Raising a 2-RDM bound without knowing the answer: 7 electrons in 6 orbitals of CH₃S···CH₃···H with C1 2.50 Å from S and 1.30 Å from H10

The reacting complex CH₃S···CH₃···H, with C1 2.50 Å from S and 1.30 Å from H10, in a straight line. Its heavy atoms lie in the xy plane. Bond lengths in Å: C1–H3 1.08. We keep 7 electrons in 6 atom-centred combinations of ROHF/cc-pVDZ orbitals of the doublet, and freeze the other 28. They are 1 = sp(C1→H3), 2 = s(H3), 3 = sp(C1→H10), 4 = s(H10), 5 = pz(S), 6 = p(S).

H = Σ h_pq E_pq + ½ Σ (pq|rs)(E_pq E_rs − δ_qr E_ps), where E_pq = a_p†a_q + b_p†b_q, and a and b annihilate up and down electrons. Our bounds are for this finite model, defined by these rounded integrals, with h_pq = h_qp, (pq|rs) = (qp|rs) = (rs|pq) and all others zero. Repulsion integrals under 2 were replaced by their mean field. All energies are in millihartree.
h11 = −2524, h22 = −2121, h33 = −2401, h44 = −1856, h55 = −1964, h66 = −2003, h12 = −437, h13 = −81, h14 = −68, h15 = −2, h16 = −22, h23 = −49, h24 = −20, h25 = −15, h26 = −8, h34 = −248, h35 = 5, h36 = 69, h46 = −4, h56 = −11
(11|11) = 796, (11|22) = 501, (11|33) = 636, (11|44) = 341, (11|55) = 205, (11|66) = 229, (22|22) = 811, (22|33) = 387, (22|44) = 264, (22|55) = 196, (22|66) = 206, (33|33) = 729, (33|44) = 429, (33|55) = 192, (33|66) = 214, (44|44) = 748, (44|55) = 134, (44|66) = 142, (55|55) = 469, (55|66) = 421, (66|66) = 477
(12|12) = 16, (13|13) = 67, (14|14) = 3, (23|23) = 5, (34|34) = 13, (36|36) = 2, (56|56) = 26
(11|12) = 7, (11|13) = 21, (11|14) = 10, (11|15) = −4, (11|16) = −8, (11|23) = 3, (11|24) = −4, (11|26) = 2, (11|34) = −28, (11|35) = −2, (11|36) = 8, (11|46) = −3, (11|56) = 2, (22|12) = 29, (22|13) = 21, (22|14) = 7, (22|15) = −2, (22|16) = −2, (22|23) = −10, (22|24) = −6, (22|26) = 5, (22|34) = −6, (22|35) = −4, (22|56) = 7, (33|12) = −15, (33|13) = 39, (33|14) = 7, (33|15) = −4, (33|23) = 9, (33|24) = −3, (33|34) = −12, (33|36) = 11, (33|46) = −2, (44|12) = −3, (44|13) = 34, (44|14) = −6, (44|15) = −2, (44|16) = 2, (44|23) = 10, (44|24) = −3, (44|34) = 16, (44|36) = 5, (44|46) = −4, (55|12) = 3, (55|13) = −14, (55|14) = 4, (55|16) = −2, (55|23) = −5, (55|26) = −2, (55|34) = −6, (55|46) = −3, (66|12) = 3, (66|13) = −19, (66|14) = 5, (66|15) = 2, (66|23) = −5, (66|26) = −3, (66|34) = −8, (66|46) = −3
(12|13) = 4, (12|34) = 2, (13|14) = −6, (13|15) = −2, (13|34) = 7, (13|36) = 3

We want a good lower bound on the energy E of the lowest doublet, and will compare with a trial state only at the end. The variational 2-RDM (two-electron reduced density matrix) lower bound, or bootstrap, is a semidefinite program. Its unknowns are the one- and two-body moments (expectation values), and it minimizes ⟨H⟩ under conditions that the true state meets. The moments that it finds, the minimizer, need not be those of any state. They can be taken real, and averaged over spin rotations. For an open shell, averaging over rotations makes the program smaller but the bound weaker. We start with the sum rules ⟨N⟩ = 7, ⟨E_pq N⟩ = 7⟨E_pq⟩ and ⟨S²⟩ = ¾, and with ⟨O†O⟩ ≥ 0 for every O that removes two electrons (the P condition), adds two (Q) or moves one (G). At each step we try further conditions, going on to larger ones, up to a limit, if none gains much. We shortlist them by their results, and from that list keep the cheapest that gains at least three quarters as much as the best.

For orbital 1, say, n1 = E11, m1 = 2 − n1, q1 = n1 − 1, S1 is its spin, and s1 projects on single occupation. Numbers are computed in floating point unless they are called proved. Proved bounds are rounded outwards. Unproved energies and gains can be off by 1 in their last digit, as we round them so that they add up. Working uses the printed numbers, an expectation value given without working uses the unrounded moments, and a 0 may be a small number rounded.

Step 1. P, Q and G give −9957.591. We show a few of the moments, rounded, in units of 10⁻⁴.
moment | meaning | minimizer
q2 | excess electrons in s(H3) | −1209
q1 | excess electrons in sp(C1→H3) | 1128
q4 | excess electrons in s(H10) | −370
q1q2 | excess electrons in sp(C1→H3) times excess electrons in s(H3) | −4127
q3q4 | excess electrons in sp(C1→H10) times excess electrons in s(H10) | −3553
q1q3 | excess electrons in sp(C1→H3) times excess electrons in sp(C1→H10) | −281
S3·S4 | spin correlation of sp(C1→H10) and s(H10) | −4535
S1·S2 | spin correlation of sp(C1→H3) and s(H3) | −4322
S3·S6 | spin correlation of sp(C1→H10) and p(S) | −556
E21 | an electron from sp(C1→H3) to s(H3) | 9686
E12E43 | electrons from s(H3) to sp(C1→H3) and from sp(C1→H10) to s(H10) | 9629
E43 | an electron from sp(C1→H10) to s(H10) | 9410

Erdahl's T1 condition is ⟨O†O + OO†⟩ ≥ 0 for any sum O of products of three annihilators. The three-body terms cancel. T2 is like T1, but for products of a creator followed by two annihilators. The negative eigenvalues of the whole T1 matrix, over spin orbitals, add up to −729 in those units, with most weight on products of the orbitals 346 (20%), 126 (16%), 234 (7%) and 124 (6%). Those of T2 add up to −3066, led by 3†34 (4%), 6†12 (4%), 6†34 (4%) and 3†36 (4%).

To find the numbered tests, we scan thousands of simple inequalities at the minimizer, and pick a few that it breaks, favouring short ones with a large estimated gain.

(1) An odd number of electrons in sp(C1→H10), s(H10) and p(S) leaves a net spin. With Y = q3 + q4 + q6 and T = S3 + S4 + S6, Y + 2Tz is odd, so its square is at least 1, and averaging over rotations gives 3Y² + 4T² ≥ 3.
⟨Y²⟩ = ⟨3 − s3 − s4 − s6 + 2 q3q4 + 2 q3q6 + 2 q4q6⟩ = 30000 − 6220 − 6321 − 9588 + 2(−3553) + 2(−187) + 2(−134) = 123
⟨T²⟩ = ⟨¾ s3 + ¾ s4 + ¾ s6 + 2 S3·S4 + 2 S3·S6 + 2 S4·S6⟩ = ¾(6220) + ¾(6321) + ¾(9588) + 2(−4535) + 2(−556) + 2(460) ≈ 7335
⟨3Y² + 4T² − 3⟩ = 3(123) + 4(7335) − 30000 = −291, which is impossible.

T2′ extends T2 by letting each of its two squares add its own single annihilators, on any of the same orbitals, to O. Braces limit O to some orbitals. Three sets in braces give the orbitals for each of O's three factors. Doublet or quartet limits O to that spin. We can ask that a few orbitals have a positive reduced density matrix, with only the electron numbers and spins that the other orbitals can complete. Its higher moments are new unknowns, shared with any other condition on those orbitals.
A condition's cost is its number of Lagrange multipliers: one for an equation or inequality, and r(r + 1)/2 for each spin block with r rows, which makes 2034 for P, Q and G. Its least eigenvalue is that of its matrix at the current minimizer, in the moments' units, with a row for each distinct product of operators. Its gain is the rise in the bound when we add it and solve again. A density matrix has a row for each allowed state. Higher moments are chosen to make the least eigenvalue as large as possible, even where kept conditions share them.
To search for good orbitals for a type of condition, we estimate the gains of many choices, solve with up to three of the most promising, and list the best. Other candidates may just take the orbitals of a numbered test. In all we solve with 14 conditions, and list 6.
condition | cost | least eigenvalue | gain
(1) alone | 1 | – | 0.041
quartet T1 on {2,3,4,6} | 10 | −20 | 0.111
density matrix of {1,2} | 15 | 1.0 | 0.000
(1) for every choice of orbitals | 20 | – | 0.041
T2′ on {1,2} | 81 | 8.1 | 0.000
T1 on {3}{1,3,4}{2,4,6} | 120 | −28 | 0.871
We keep T1 on {3}{1,3,4}{2,4,6}, and the bound rises to −9956.720.

Step 2. From here on we mostly pick moments that have changed a lot, or that a test below depends on.
moment | meaning | last minimizer | minimizer
S2·S6 | spin correlation of s(H3) and p(S) | 101 | 36
S3·S6 | spin correlation of sp(C1→H10) and p(S) | −556 | −449
S4·S6 | spin correlation of s(H10) and p(S) | 460 | 403
E21 | an electron from sp(C1→H3) to s(H3) | 9686 | 9694
E43 | an electron from sp(C1→H10) to s(H10) | 9410 | 9434

The negative eigenvalues of T1 add up to −457, led by 126 (15%), 346 (13%), 234 (9%) and 124 (7%). Those of T2 add up to −2226, led by 6†12 (4%), 3†12 (3%), 6†34 (3%) and 1†34 (3%).

We solve with 17 conditions, and list 7.
condition | cost | least eigenvalue | gain
T2′ on {1,2} | 81 | 8.1 | 0.000
density matrix of {3,4,6} | 104 | −2.0 | 0.195
quartet T1 | 210 | −8.0 | 0.188
T1 on {1,2,3,4} | 220 | −10 | 0.290
T1 on {1,4}{1,2,3,4}{2,3,4,6} | 510 | −31 | 1.151
T2′ on {1,2,3,4,6}†{1}{2,6} | 520 | −10 | 0.058
T2′ on {3,4,6} | 606 | −22 | 0.131
We keep T1 on {1,4}{1,2,3,4}{2,3,4,6}, and the bound rises to −9955.569.

Step 3.
moment | meaning | last minimizer | minimizer
S3·S5 | spin correlation of sp(C1→H10) and pz(S) | 1 | 4
S3·S6 | spin correlation of sp(C1→H10) and p(S) | −449 | −391
S4·S5 | spin correlation of s(H10) and pz(S) | 2 | 5
S4·S6 | spin correlation of s(H10) and p(S) | 403 | 352
E21 | an electron from sp(C1→H3) to s(H3) | 9694 | 9705

The negative eigenvalues of T1 add up to −217, led by 126 (12%), 346 (8%), 123 (8%) and 345 (7%). Those of T2 add up to −1110, led by 4†12 (3%), 3†12 (3%), 1†12 (3%) and 2†12 (3%).

(2) While pz(S) holds one electron, the other orbitals have spin 0 or 1, to make ½ in all. Then S5·S = ½(S² + S5² − (S − S5)²) is ¾ or −¼. So S5·S ≤ ¾ s5.
⟨S5·S⟩ = ⟨¾ s5 + S1·S5 + S2·S5 + S3·S5 + S4·S5 + S5·S6⟩ = ¾(48) + (−1) + (−1) + 4 + 5 + 1 = 44
⟨¾ s5 − S5·S⟩ = ¾(48) − 44 = −8, which is impossible.

We solve with 25 conditions, and list 12. From a long list like this one we also drop some at random, but never the best of all.
condition | cost | least eigenvalue | gain
(2) alone | 1 | – | 0.046
(2) for every choice of orbitals | 6 | – | 0.046
density matrix of {3,4,6} | 104 | −0.52 | 0.039
T1 on {1,2,3,4} | 220 | −3.1 | 0.068
T1 on {2,3}{1,3,4}{1,2,4,6} | 480 | −9.4 | 0.210
quartet T2 on {1,2,3,4,5,6}†{1,3,4}{2,3,4} | 666 | −4.4 | 0.082
density matrix of {1,3,4,6} | 846 | −0.29 | 0.455
T1 on {1,2,3,4,6} | 875 | −11 | 0.297
T2′ on {1,3,4,6}†{2,3}{1,2,3,4} | 1921 | −6.1 | 0.213
all of T1 | 2695 | −16 | 0.450
quartet T2 on {1,2,3,4,6}†{1,3,4,5,6}{2,3,4,5,6} | 2850 | −10 | 0.497
T2 on {1,2,3,4,6}†{1,2,3,4}{1,2,3,4} | 3705 | −8.4 | 0.170
We keep the density matrix of {1,3,4,6}, and the bound rises to −9955.114.

Step 4.
moment | meaning | last minimizer | minimizer
S2·S6 | spin correlation of s(H3) and p(S) | 22 | 39
S3·S6 | spin correlation of sp(C1→H10) and p(S) | −391 | −345
S4·S6 | spin correlation of s(H10) and p(S) | 352 | 317
E21 | an electron from sp(C1→H3) to s(H3) | 9705 | 9711
E43 | an electron from sp(C1→H10) to s(H10) | 9446 | 9458

The negative eigenvalues of T1 add up to −149, led by 126 (23%), 123 (10%), 226 (8%) and 116 (8%). Those of T2 add up to −600, led by 6†12 (7%), 2†26 (6%), 1†16 (6%) and 2†16 (4%).

We solve with 9 conditions, and list 6.
condition | cost | least eigenvalue | gain
density matrix of {1,2,3,4} | 846 | −0.15 | 0.208
all of T1 | 2695 | −28 | 0.264
quartet T2 on {1,2,3,4,6}†{1,3,4,5,6}{2,3,4,5,6} | 2850 | −14 | 0.205
T2′ on {1,2,3,4} | 2928 | −4.7 | 0.131
T2′ on {1,2,3,4,6} | 10455 | −33 | 0.351
T2 on {1,2,3,4,6}†{1,2,3,5}{1,2,3,4,6} | 14575 | −32 | 0.260
We keep all of T1, and the bound rises to −9954.850.

Step 5.
moment | meaning | last minimizer | minimizer
m5 | holes in pz(S) | 27 | 21
q6 | excess electrons in p(S) | 139 | 129
S1·S6 | spin correlation of sp(C1→H3) and p(S) | −43 | −38
E15 | an electron from pz(S) to sp(C1→H3) | −202 | −92
E43 | an electron from sp(C1→H10) to s(H10) | 9458 | 9463

The whole T1 matrix has hardly any negative part. The negative eigenvalues of T2 add up to −57, led by 2†12 (9%), 1†12 (7%), 3†12 (5%) and 6†12 (4%).

Three-positivity is ⟨O†O⟩ ≥ 0 for every O with terms of degree one and three, with the three-body moments as new unknowns.
condition | cost | least eigenvalue | gain
quartet T1 | 210 | 0 | 0.000
density matrices of {1,2,3,4} and {1,2,3,6} | 1692 | −0.05 | 0.130
quartet T2 | 4095 | −0.77 | 0.016
T2′ on {1,2,3,4,6} | 10455 | −5.0 | 0.116
three-positivity on {1,2,3,4,6} | 21330 | −3.6 | 0.146
all of T2 | 27531 | −4.0 | 0.097
We keep the density matrices of {1,2,3,4} and {1,2,3,6}, and the bound rises to −9954.720.

We stop here, as the conditions' gains have become small next to their total so far.

How much is still missing? The bound has risen by 2.871, while the sum of T2's negative eigenvalues, in units of 10⁻⁴, has gone from −3066 to −12. But that sum can't see what T2 itself misses, so a small one doesn't mean a small gap. To know, we need an upper bound.
A configuration lists the number of electrons in each orbital. The upper bound comes from a trial state, here the lowest doublet eigenvector, at −9954.661. Its main configurations, with their weights rounded down, are 111121 34.9%, 201121 16.0%, 112021 11.4%, 021121 9.1%, 110221 9.1%, 200221 5.0%. So the gap was 2.930 and is now 0.059, with 98% of it closed.

These five additions cost 5863. Leaving out each addition in turn would lose 0.000, 0.000, 0.228, 0.026 and 0.130. So T1 on {1,4}{1,2,3,4}{2,3,4,6}, for one, could now be dropped. For comparison, P, Q and G would leave 0.458 with all of T1 at a cost of 2695, or 0.034 with all of T2′ at a cost of 30201.

For the member of the multiplet with Sz = S, which S₊ annihilates, instead of the average over rotations, P, Q and G alone would cost 5772 and leave an energy gap of 1.495.

For the conditions that we kept, the Lagrange multipliers write H as a constant plus terms with nonnegative expectation values (a sum-of-squares certificate, too long to print). Rounding them and the trial state, checking in exact arithmetic and rounding the result outwards proves −9954.721 ≤ E ≤ −9954.661.
Evaluating the certificate in the trial state shows where the remaining gap is, rounded so as to add up: 0.001 in P, 0.009 in Q, 0.021 in G, 0.004 in the density matrix of {1,3,4,6}, 0.014 in all of T1 and 0.010 in the density matrices of {1,2,3,4} and {1,2,3,6}. The other conditions have under 0.001 each.